Frustrating spins 3/2 and 5/2 on a fan of 4 triangles

Sites 1, 2, 4, 5, 6 have spin s = 5/2; site 3 has spin s = 3/2. H = Σ J Sᵢ·Sⱼ over 9 bonds:
J = 1 on 1–2, 2–3, 2–6, 3–4, 4–5, 4–6
J = x on 1–6, 3–6, 5–6
As x rises from 0, bound the first point x* at which the ground state's total spin changes.

Bounds are rounded outwards (lower ones down, upper ones up), and the intercepts and slopes of the states' lines are rounded up. Percentages come from the printed bounds.

Write H = A + xB. For x ≤ 0, Lieb–Mattis applies to the sublattices {1,3,5,6} and {2,4}, of spins 3×5/2 + 3/2 = 9 and 2×5/2 = 5, so S = 4. Let E be the lowest energy with S = 4, and F that of the other 14 sectors. Certified diagonalization (0.2 s) gives, at x = 0:
S | multiplets | energy ≥ | slope ⟨B⟩ ≤
0 | 84 | −29.704 | 5.184
1 | 240 | −31.722 | 7.860
2 | 360 | −33.613 | 10.513
3 | 430 | −35.402 | 13.177
4 | 446 | −37.102 | 15.857
5 | 414 | −33.589 | 15.726
6 | 350 | −29.372 | 15.566
7 | 270 | −24.436 | 15.396
The 7 sectors left out have energy ≥ −18.760.

Split B into solvable pieces, with S(…) summing spins:
  S₆·S(1,3,5) ≥ −(5/2)×(13/2 + 1) = −18.75
So B ≥ −18.75. By Weyl, F ≥ −35.402 − 18.75x while E's state at x = 0 gives E ≤ −37.101 + 15.857x, so x* ≥ 1.699/34.607 ≥ 0.0490.

E and F are concave, so they lie above their chords and below their states' lines ⟨A⟩ + x⟨B⟩. The spin holds while one of E's lines is under F's chords, and has changed once one of F's lines is under E's chords. A coarse scan first finds the spin changed at x = 0.5, so start there.
x = 0.5: E ≥ −29.305 with line −36.766 + 14.926x, and F ≥ −29.517 (S = 3) with line −32.532 + 6.032x.
  −36.766 + 14.926x minus F's chord is −1.364 at 0 and 0.214 at 0.5, so x* ≥ 0.5×1.364/1.578 ≥ 0.432.
  −32.532 + 6.032x minus E's chord is 4.57 at 0 and −0.211 at 0.5, so x* ≤ 0.5×4.57/4.781 ≤ 0.478.
x = 0.45: E ≥ −30.059 with line −36.905 + 15.217x, and F ≥ −29.829 (S = 3) with line −32.705 + 6.395x.
  [0, 0.45] is safe: at worst, at 0.45, −30.057 < −29.829.
  −36.905 + 15.217x minus F's chord is −0.22835 at 0.45 and 0.2205 at 0.5, so x* ≥ 0.45 + 0.05×0.22835/0.44885 ≥ 0.4754.
  −32.532 + 6.032x minus E's chord is 0.2414 at 0.45 and −0.211 at 0.5, so x* ≤ 0.45 + 0.05×0.2414/0.4524 ≤ 0.4767.

So 0.4754 ≤ x* ≤ 0.4767. The width is 0.27% of the lower end, and Weyl's bound reached 10% of that end. To first order in x, S = 3 would cross at (−35.402 + 37.102)/(15.857 − 13.177) ≈ 0.634. Classical spins start to cant near 0.452. Further diagonalization finds a ground state with S = 3 at x = 0.478 and 0.5; S = 1 at x = 1, 1.5, 2, 3, 5 and 10.